Ground state of 16 particles with the Coulomb repulsion 1/r in a hard-walled disc

16 identical classical particles are confined to the disc ρ ≤ 1 in 2 dimensions. Each of the 120 pairs adds v = 1/r, with r the straight-line distance. Enclose the lowest energy E₀ over all configurations.

Bounds, including the cost of any other n, are rounded outwards (lower ones down, upper ones up). Gaps come from the printed bounds.

The tangent in r² at r = 1.46 gives v ≥ 1.0273 − 0.16067r² (rounded outwards). All points lie in a ball of squared radius 1, so Σ_pairs r² ≤ 256, and E₀ ≥ 82.1. A regular 16-gon at ρ = 1 has the distances 0.39, 0.765, 1.111, 1.414, 1.663, 1.848, 1.962, 2. Unrounded, they give v = 2.56, 1.31, 0.900, 0.707, 0.601, 0.541, 0.510, 0.500, so E₀ ≤ 118.07.

The best of 600 numerical descents (15 mirror lines), with its particles grouped by ρ, and with distances and energies from the unrounded positions:
particles | ρ | azimuths φ (°) | nearest r | Σv within
1 | 0 | – | 1 | 0
15 | 1 | 0 24 48 72 96 120 144 168 192 216 240 264 288 312 336 | 0.416 | 101.4520
Pairs between rows add 15.0000. The total, verified and rounded up, gives E₀ ≤ 116.4520.

Let K(x, x′) = Σ_m K_m(ρ, ρ′) cos m(φ − φ′). If each K_m is a positive semidefinite form in a few functions of ρ, then Σ_ij K, with i = j included, is a sum of squares. Subtracting it and sharing the one-body terms among the pairs gives E₀ ≥ 120 min [v − 2K(x, x′) + W(x) + W(x′)] with W = −K(x, x)/15. With functions adapted to the trial configuration above, a semidefinite program picks K at sampled positions, and the minimum is then bounded rigorously on small cells that cover all positions. Its dual, the relaxed optimum, is a pair distribution that no configuration need have. The table gives its (uncertified) particle count and mean ρ in zones cut midway between the rows above, omitting zones with under 0.01 and merging neighbours whose means nearly coincide. Gaps are relative to 16a|v′(a)| = 38.5, with a = 0.416 the median nearest distance.
functions for m = 0, 1, … | relaxed optimum | lower bound | gap | seconds
3 2 1 1 | 16 at 1 | 101.6 | 39% | 5.6
4 2 2 1 1 1 1 | 1 at 0.01, 15 at 1 | 112.63 | 9.9% | 5.5
5 4 3 2 2 2 1 1 1 1 | 1 at ≈0, 15 at 1 | 115.664 | 2.0% | 6.1
7 5 5 4 4 3 3 2 2 2 1 1 1 1 1 | 1 at ≈0, 15 at 1 | 116.4435 | 0.022% | 6.0

A harmonic costs nothing on a thin ring where its own sum vanishes. On the trial's largest row, the unrounded angles give Σ_ij cos m(φ − φ′) = 0 for m = 1 to 14. Most of the best kernel's gap of 0.0085 is lost in passing from sampled positions to whole cells.

The number n of particles with ρ < 0.5 is 1 in the trial and 1 in the best kernel's relaxed optimum. Once n is fixed, pairs with two, one or no particles there can have separate minima. For n = 1 a new kernel gives 15 × 0.9603693 + 105 × 0.9717992 ≥ 116.4444. One more kernel is made for n = 0 and one for n = 2 to 16 together (21 s in all), and each n takes the best bound from any kernel, the earlier ones included:
n | E, at least
0 | 117.1252
1 | 116.4444
2 | 116.5190
3 | 117.0476
4 to 16 | 117.6369
Every ground state thus has n = 1, and any other n costs at least 0.067 more. In all, 116.4444 ≤ E₀ ≤ 116.4520, a gap of 0.020% against the tangent's 89%.